A Lovász matrix for six Majorana fermions with seven couplings

The γᵢ are Hermitian, with γᵢγⱼ + γⱼγᵢ = 2δᵢⱼ, and act on 8 states, of both fermion parities. A string is a Hermitian product such as iγ₁γ₂, and squares to 1. Enclose the lowest eigenvalue E₀ of
  (a) H = −2iγ₂γ₅ − 2iγ₂γ₆ + 2γ₁γ₂γ₃γ₆ − 2γ₁γ₃γ₅γ₆ − γ₂γ₃γ₄γ₅ − 2γ₂γ₃γ₄γ₆ − 2γ₃γ₄γ₅γ₆
  (b) H = 3iγ₂γ₅ + 3iγ₂γ₆ + 2γ₁γ₂γ₃γ₆ + 2γ₁γ₃γ₅γ₆ − 2γ₂γ₃γ₄γ₅ + 2γ₂γ₃γ₄γ₆ + 2γ₃γ₄γ₅γ₆

Bounds are rounded outwards (lower ones down, upper ones up). Percentages come from the rounded numbers as printed.

(a) These terms anticommute:
  iγ₂γ₅ with iγ₂γ₆, γ₁γ₂γ₃γ₆, γ₁γ₃γ₅γ₆, γ₂γ₃γ₄γ₆, γ₃γ₄γ₅γ₆
  iγ₂γ₆ with γ₁γ₃γ₅γ₆, γ₂γ₃γ₄γ₅, γ₃γ₄γ₅γ₆
  γ₁γ₂γ₃γ₆ with γ₁γ₃γ₅γ₆, γ₂γ₃γ₄γ₆
  γ₁γ₃γ₅γ₆ with γ₃γ₄γ₅γ₆
  γ₂γ₃γ₄γ₅ with γ₂γ₃γ₄γ₆, γ₃γ₄γ₅γ₆
  γ₂γ₃γ₄γ₆ with γ₃γ₄γ₅γ₆
On any set of mutually anticommuting strings P, Σ⟨P⟩² ≤ 1, because the operator Σ⟨P⟩P has the mean Σ⟨P⟩² and squares to that same number. These inequalities can be added with weights. The weighted sets
  5 × {iγ₂γ₅, γ₁γ₂γ₃γ₆, γ₂γ₃γ₄γ₆}
  1 × {iγ₂γ₅, γ₁γ₂γ₃γ₆, γ₁γ₃γ₅γ₆}
  6 × {iγ₂γ₅, iγ₂γ₆, γ₁γ₃γ₅γ₆, γ₃γ₄γ₅γ₆}
  2 × {γ₂γ₃γ₄γ₅, γ₂γ₃γ₄γ₆, γ₃γ₄γ₅γ₆}
  1 × {iγ₂γ₆, γ₂γ₃γ₄γ₅, γ₃γ₄γ₅γ₆}
add up to 12⟨iγ₂γ₅⟩² + 7⟨iγ₂γ₆⟩² + 6⟨γ₁γ₂γ₃γ₆⟩² + 7⟨γ₁γ₃γ₅γ₆⟩² + 3⟨γ₂γ₃γ₄γ₅⟩² + 7⟨γ₂γ₃γ₄γ₆⟩² + 9⟨γ₃γ₄γ₅γ₆⟩² ≤ 15. By Cauchy–Schwarz, with each squared coupling divided by its coefficient in that sum,
  ⟨H⟩² ≤ 15·(4/12 + 4/7 + 4/6 + 4/7 + 1/3 + 4/7 + 4/9) = 1100/21,
so E₀ ≥ −7.2375.

The strings γ₁γ₃γ₅γ₆, iγ₂γ₆, γ₂γ₃γ₄γ₅, γ₂γ₃γ₄γ₆, γ₁γ₂γ₃γ₆ form an odd cycle in which only neighbours anticommute, so such sets need not be optimal. Write H = Σ hₖPₖ, in the order of H's terms. For a real symmetric N ⪰ 0, the operator Σ NₖₗPₖPₗ is a sum of squares, and the entries of anticommuting pairs drop out of it. With Nₖₗ = −4hₖhₗ for commuting pairs, take N =
  [6, 0, −6, 6, −8, −4, −4]
  [0, 16, 16, 12, 0, −16, 12]
  [−6, 16, 22, 6, 8, −12, 16]
  [6, 12, 6, 15, −8, −16, 5]
  [−8, 0, 8, −8, 12, 5, 6]
  [−4, −16, −12, −16, 5, 20, −10]
  [−4, 12, 16, 5, 6, −10, 13]
It is positive semidefinite, since
  xᵀNx = (4x₂ + 4x₃ + 3x₄ − 4x₆ + 3x₇)² + (−2x₁ + 2x₃ − 2x₄ + 3x₅ + x₆ + 2x₇)² + 2(x₁ − x₃ + x₄ − x₅ − x₆)² + x₅² + x₆².
All cross terms cancel in 4H² + Σ NₖₗPₖPₗ = 4·25 + 104. So H² ≤ 51 and E₀ ≥ −√51 ≥ −7.1415.

For an upper bound, start from the uniform mixture with iγ₃γ₄ = −1, iγ₂γ₅ = 1. With c = cos θ and s = sin θ, U = exp(iθG/2) has U†PU = cP + i·sPG if P anticommutes with G. Apply U in turn for
  G = iγ₅γ₆, c₁ = 3/5, s₁ = 4/5
  G = iγ₂γ₆, c₂ = 4/5, s₂ = −3/5
  G = γ₁γ₂γ₃γ₆, c₃ = 12/13, s₃ = 5/13
  G = γ₁γ₃γ₅γ₆, c₄ = 12/13, s₄ = 5/13
Only products of the fixed strings have nonzero means in the starting state, so ⟨iγ₂γ₅⟩ = c₁c₂c₃c₄ = 1728/4225, ⟨iγ₂γ₆⟩ = s₁c₄ + c₁s₂s₃s₄ = 579/845, ⟨γ₁γ₂γ₃γ₆⟩ = −c₁c₂c₃s₄ = −144/845, ⟨γ₁γ₃γ₅γ₆⟩ = c₁c₂s₃ = 12/65, ⟨γ₂γ₃γ₄γ₅⟩ = c₁c₂ = 12/25, ⟨γ₂γ₃γ₄γ₆⟩ = s₁c₃ = 48/65, ⟨γ₃γ₄γ₅γ₆⟩ = −c₁s₂c₄ + s₁s₃s₄ = 1904/4225. This gives ⟨H⟩ = −2·(1728/4225) − 2·(579/845) + 2·(−144/845) − 2·(12/65) − 12/25 − 2·(48/65) − 2·(1904/4225) ≤ −5.7566.

Hence −7.1415 ≤ E₀ ≤ −5.7566, a gap of 24% of the trial energy's depth below the spectrum's mean (at 0). Numerically (uncertified) E₀ ≈ −6.3633, so the lower bound has 56% of the slack.

(b) The weighted sets
  3 × {iγ₂γ₅, γ₁γ₂γ₃γ₆, γ₂γ₃γ₄γ₆}
  4 × {iγ₂γ₅, iγ₂γ₆, γ₁γ₃γ₅γ₆, γ₃γ₄γ₅γ₆}
  1 × {γ₂γ₃γ₄γ₅, γ₂γ₃γ₄γ₆, γ₃γ₄γ₅γ₆}
  2 × {iγ₂γ₆, γ₂γ₃γ₄γ₅, γ₃γ₄γ₅γ₆}
add up to 7⟨iγ₂γ₅⟩² + 6⟨iγ₂γ₆⟩² + 3⟨γ₁γ₂γ₃γ₆⟩² + 4⟨γ₁γ₃γ₅γ₆⟩² + 3⟨γ₂γ₃γ₄γ₅⟩² + 4⟨γ₂γ₃γ₄γ₆⟩² + 7⟨γ₃γ₄γ₅γ₆⟩² ≤ 10. By Cauchy–Schwarz,
  ⟨H⟩² ≤ 10·(9/7 + 9/6 + 4/3 + 4/4 + 4/3 + 4/4 + 4/7) = 1685/21,
so E₀ ≥ −8.9576.

With Nₖₗ = −5hₖhₗ for commuting pairs, take N =
  [25, −4, 16, 16, 30, −6, −9]
  [−4, 35, −30, 14, −5, −30, 18]
  [16, −30, 33, −3, 20, 21, −20]
  [16, 14, −3, 20, 20, −20, 2]
  [30, −5, 20, 20, 38, −8, −12]
  [−6, −30, 21, −20, −8, 31, −13]
  [−9, 18, −20, 2, −12, −13, 13]
It is positive semidefinite, since
  xᵀNx = (1/13)(−9x₁ + 18x₂ − 20x₃ + 2x₄ − 12x₅ − 13x₆ + 13x₇)² + (1/18)(−15x₁ − 12x₂ + x₃ − 18x₄ − 20x₅ + 18x₆)² + (1/286)(31x₁ − 10x₂ + 14x₃ + 22x₄ + 24x₅)² + (1/1881)(−15x₁ + 57x₂ − 38x₃ − 29x₅)² + (1/234)(21x₁ + 13x₃ + 16x₅)² + (1/69901)(187x₁ + 283x₅)² + (229/566)x₁².
All cross terms cancel in 5H² + Σ NₖₗPₖPₗ = 5·38 + 195. So H² ≤ 77 and E₀ ≥ −√77 ≥ −8.7750.

For an upper bound, start from the uniform mixture with γ₂γ₃γ₄γ₅ = 1, γ₁γ₂γ₃γ₆ = −1. Apply U in turn for
  G = γ₃γ₄γ₅γ₆, c₁ = 3/5, s₁ = −4/5
  G = iγ₅γ₆, c₂ = 4/5, s₂ = −3/5
  G = iγ₂γ₆, c₃ = 21/29, s₃ = 20/29
Then ⟨iγ₂γ₅⟩ = −s₁s₂c₃ = −252/725, ⟨iγ₂γ₆⟩ = s₁c₂ = −16/25, ⟨γ₁γ₂γ₃γ₆⟩ = −c₂ = −4/5, ⟨γ₁γ₃γ₅γ₆⟩ = s₂s₃ = −12/29, ⟨γ₂γ₃γ₄γ₅⟩ = c₁c₂c₃ = 252/725, ⟨γ₂γ₃γ₄γ₆⟩ = c₁s₂ = −9/25, ⟨γ₃γ₄γ₅γ₆⟩ = −c₁c₂s₃ = −48/145. This gives ⟨H⟩ = 3·(−252/725) + 3·(−16/25) + 2·(−4/5) + 2·(−12/29) − 2·(252/725) + 2·(−9/25) + 2·(−48/145) = −5414/725 ≤ −7.4675.

Hence −8.7750 ≤ E₀ ≤ −7.4675, a gap of 18% of the trial energy's depth below the spectrum's mean (at 0). Numerically E₀ ≈ −7.8089, so the lower bound has 74% of the slack.